Error bounds on the electric field gradient at Be in quartet BeN

BeN has a bond of 1.61 Å, with z pointing from Be to N. Ĥ is the Coulomb Hamiltonian of 7 electrons (4 more are frozen) in 8 orbitals: 3σ² 4σ² 1π² 5σ¹ of Hartree–Fock (ROHF) in cc-pVTZ, and the 3 virtual combinations closest to the ANO-RCC-MB space. Its rounded integrals define a finite-basis problem, not the continuum one. Energies are in mEh, with totals counted from E(ROHF) = −69.006 Eh. The spin-averaged Fock levels are 3σ −969 (81% on N), 4σ −463 (91% on N), 1π −174 (92% on N), 5σ −131 (98% on Be), 2π 163 (92% on Be) and 6σ 429 (74% on Be). Percentages are uncertified weights of orbitals on atoms and, below, of vectors in excitations i → a of the ROHF determinant (only the largest are listed).

ψ is the lowest of 352 ⁴A₂ states (in C₂v), and A is the electric field gradient at Be, Σq(3z² − r²)/r⁵ over all other charges q, about that nucleus (in a.u.). Operators are projected on these states. Atomic orbitals are the valence ANO-RCC-MB functions, projected on the active orbitals and Löwdin-orthogonalized. Enclose ⟨A⟩ in ψ from the means E, a and standard deviations σ, Δ of Ĥ, A in trial states φ: configuration interaction truncated by excitation rank. A sharp floor under the second level may be used. Bounds are rounded outwards. Widths are taken from the printed bounds; other table entries, intermediate steps and diagnostics use unrounded values.

As an exception, ratios quoted in the text come from the printed numbers. Bounds on sin θ and the margin after ± are rounded up, and the worst-case cos θ down.

The one-electron matrix of A has the rounded eigenvalues −0.357, −0.12, −0.051 (×2), −0.032, 0.015, 0.136 (×2), and the nuclei and frozen electrons add 0.354. Filling the unrounded ones from either end with 5 up spins and 2 down spins gives A₋ = −0.74 ≤ A ≤ A₊ = 0.84. Shell by shell, ROHF gives 0.3539 (nuclei and frozen electrons) − 2×0.0952 (3σ) − 2×0.1021 (4σ) − 2×0.0410 (1π) − 0.1020 (5σ) ≈ −0.225. The determinant's Δ² = 0.147² (5σ → 6σ) + 2×0.0559² (4σ → 6σ) + 0.0740² (4σ → 5σ) + 2×0.0412² (1π → 2π) + 0.0524² (3σ → 5σ) + 2×0.0276² (3σ → 6σ) ≈ 0.202², and its σ² = 174² is 15% 3σ 1π → 2π 6σ, 14% 3σ² → 6σ² and 12% 4σ 1π → 2π 6σ. The second ⁴A₂ level (67% 4σ → 5σ), rounded down, is β = 138. A verified Cholesky factorization of Ĥ − β plus a rank-one term proves that only ψ lies below it (this step needs the whole matrix, and is not timed below).

Write ψ = φ cos θ + χ sin θ, with χ ⊥ φ. Any admixture of levels above β adds to the spread of φ's energy, so (Temple, Eckart) tan θ ≤ σ/(β − E), which for CISD is 47.53/(138 + 26.6): at worst, sin θ = 0.278 and cos θ = 0.9605. If B ⪰ 0 has mean b in φ, Cauchy–Schwarz gives ⟨B⟩ ≥ ⟨ψ|B|φ⟩²/b ≥ (b cos θ − Δ sin θ)²/b for a positive bracket (Weinhold). Here a = −0.197 and Δ = 0.2167. For B = A + 0.74 the bracket is 0.543×0.9605 − 0.2167×0.278 = 0.461, so ⟨A⟩ ≥ −0.74 + 0.461²/0.543 ≈ −0.35. For B = 0.84 − A the bracket is 1.037×0.9605 − 0.2167×0.278 = 0.936, so ⟨A⟩ ≤ 0.84 − 0.936²/1.037 ≈ 0.00. Without Δ, the bound a ± (A₊ − A₋) sin θ = −0.197 ± 0.439 is 2.5 times as wide.

The same steps for each trial state, with the milliseconds taken to find it, give:
φ | dimension | ms | E | σ | a | Δ | sin θ ≤ | lower | upper
ROHF | 1 | <0.1 | 0.0 | 174 | −0.225 | 0.202 | 0.784 | −0.69 | 0.61
CIS | 14 | 0.4 | −2.7 | 168 | −0.222 | 0.208 | 0.767 | −0.69 | 0.59
CISD | 83 | 1 | −26.6 | 47.5 | −0.197 | 0.217 | 0.278 | −0.35 | 0.00
CISDT | 220 | 4 | −27.7 | 12.0 | −0.195 | 0.218 | 0.0723 | −0.229 | −0.158
CISDTQ | 330 | 10 | −27.8 | 3.52 | −0.195 | 0.218 | 0.0213 | −0.205 | −0.184

The ROHF value, −0.2248, is first excluded by CISDTQ, and that proves that correlation in this space raises ⟨A⟩ by 0.019 to 0.041 a.u. ⟨A⟩ is negative, as CISDT is the first to prove. The width at CISDTQ is 70% of 0.0302, the distance from ROHF's −0.2248 to the uncertified true −0.1946.

Diagonalization (uncertified) gives E₀ = −27.78 and ⟨A⟩ = −0.1946, and locates the slack. For some of the trial states, the table compares the bound on sin θ that an exact E₀ would allow with the true value, and then shows what the error χ is made of and how much it changes ⟨A⟩:
φ | E − E₀ | Eckart's √((E − E₀)/(β − E₀)) | true sin θ | χ | cosine of χ and (A − a)φ | linear term, sin 2θ ⟨χ, Aφ⟩ | ⟨A⟩ − a
CISD | 1.2 | 0.085 | 0.029 | 78% triples | 0.20 | 0.0026 | 0.0029
CISDT | 0.065 | 0.020 | 0.0060 | 87% quadruples | 0.067 | 0.00018 | 0.00019
CISDTQ | 0.0037 | 0.0048 | 0.0011 | 96% 5-fold excitations | 0.027 | 1.3×10⁻⁵ | 1.3×10⁻⁵

At CISDT, the bound on sin θ is 12 times the truth: it allows for an error only 166 above E₀, while the root-mean-square excitation is 2000. For CISDT, (A − a)φ is 92% singles and χ mainly quadruples, and taking the two as parallel overstates the linear term 15-fold.

With CISDTQ's sin θ ≤ 0.0213, other observables are bounded too:
observable | range | ROHF | a | Δ | lower | upper
dipole moment μ_z, Σqz over all charges q, about the centre of nuclear charge (in D) | [−12.6, 38.7] | −1.65 | −1.19 | 4.31 | −1.38 | −0.98
local spin of N, S² of the electrons in its valence atomic orbitals | [0, 6] | 2.12 | 2.25 | 1.18 | 2.19 | 2.31

Varying Be–N, with new orbitals, CISDTQ gives:
Be–N | β − E | σ | sin θ ≤ | range | a | Δ | lower | upper
1.40 Å | 189 | 2.99 | 0.0159 | [−0.76, 1.02] | −0.211 | 0.239 | −0.219 | −0.202
1.61 Å | 166 | 3.52 | 0.0213 | [−0.74, 0.84] | −0.195 | 0.218 | −0.205 | −0.184
1.90 Å | 122 | 3.45 | 0.0284 | [−0.68, 0.7] | −0.144 | 0.192 | −0.155 | −0.132
2.20 Å | 92 | 2.78 | 0.0303 | [−0.62, 0.63] | −0.072 | 0.162 | −0.083 | −0.061